Casimir inequalities for the spin-(1, ½, 1) Heisenberg three-leg ladder

Each cell n ∈ ℤ has spins aₙ, bₙ and cₙ of lengths 1, ½ and 1 (ħ = 1), and

H = Σₙ [4 (aₙ·aₙ₊₁ + bₙ·bₙ₊₁ + cₙ·cₙ₊₁) + 3 (aₙ·bₙ + bₙ·cₙ)].

Bound the ground-state energy per cell, e, in exact rationals by adding angular momenta.

Bounds and percentage ranges are rounded outwards (lower ends down, upper ends up). The gap and percentages come from the printed bounds.

Averaged over n, let x = ⟨aₙ·aₙ₊₁ + cₙ·cₙ₊₁⟩/2, y = ⟨bₙ·bₙ₊₁⟩ and z = ⟨aₙ·bₙ + bₙ·cₙ⟩/2, so that e = 8x + 4y + 6z. A block here is two groups of spins, with one coupling inside each and one between them. The pairs in a group of total length A add up to [A(A + 1) − Σs(s + 1)]/2, and groups of lengths A ≥ B have a scalar product in [−B(A + 1), AB]. A block's lowest level, averaged over its images under the lattice's symmetries, is a linear inequality on the means, and a linear program combines these.

Single bonds give x ≥ −2, y ≥ −3/4 and z ≥ −1, so e ≥ −16 − 3 − 6 = −25.

Blocks of three spins:
- a₂·(a₁ + a₃) ≥ −1×(2 + 1), so x ≥ −3/2 (the last optimum had −2).
- b₁·(c₁ + b₂) ≥ −½×(3/2 + 1), so y + z ≥ −5/4 (was −7/4).
- b₁·(a₁ + c₁) ≥ −½×(2 + 1), so z ≥ −3/4 (was −1).
Then e = 8x + 4(y + z) + 2z ≥ −12 − 5 − 3/2 = −37/2 = −18.5. An optimal point is x = −3/2, y = −1/2, z = −3/4.

Blocks of four spins:
- a₂·(a₁ + b₂ + a₃) ≥ −1×(5/2 + 1), so 2x + z ≥ −7/2 (was −15/4).
- b₂·(b₁ + a₂ + b₃) ≥ −½×(2 + 1), so 2y + z ≥ −3/2 (was −7/4).
Then e = 4(2x + z) + 2(2y + z) ≥ −14 − 3 = −17. An optimal point is x = −3/2, y = −1/2, z = −1/2. Such blocks of five or six gain nothing in x, y and z alone.

All two-group blocks of up to six among seven consecutive spins (ordered a₁, b₁, c₁, a₂, …), with 10 unknowns, stay at −17.

From above, take products of blocks in which two groups at full length are coupled to their least total spin. The projection theorem gives the moments, and a bond between blocks has their product. Periods of 1, 2 and 3 cells were searched.
- Single spins, repeated every two cells: point a₁, c₁, b₂ up and b₁, a₂, c₂ down. Then x = −1, y = −1/4 and z = −1/2, so e ≤ −12.
- Pairs: nothing lower was found.
- Up to five spins: nothing lower was found.

Numerically, weighted clusters of 9 spins certify e ≥ −16.494 (0.3 s for the best cluster tried), and a matrix-product state of bond dimension 32 certifies e ≤ −15.335 (2 s). The gap between the rational bounds −17 and −12 is 5.00, about 33% of |e| ≈ 15.335. By the numerical bounds, the rational lower bound's own error is 10 to 34% of that gap.

The matrix-product state has x = −1.3192, y = −0.3280 and z = −0.5783 (uncertified). Its excess over −17, which includes its own error, is the sum of each inequality's slack times its multiplier:

inequality | slack | multiplier | product
2x + z ≥ −7/2 | 0.2833 | 4 | 1.1332
2y + z ≥ −3/2 | 0.2657 | 2 | 0.5314

These products, from the rounded means, add up to 1.6646.

With coupling J on the z bonds, e = 8x + 4y + 2Jz. Other blocks then matter too:
- b₂·(b₁ + b₃) ≥ −½×(1 + 1), so y ≥ −1/2.
- b₂·(b₁ + a₂ + c₂ + b₃) ≥ −½×(3 + 1), so y + z ≥ −1.

J | optimal x, y, z | e ≥
0 to 4 | −3/2, −1/2, −1/2 | −14 − J
4 to 16 | −11/8, −1/4, −3/4 | −12 − (3/2)J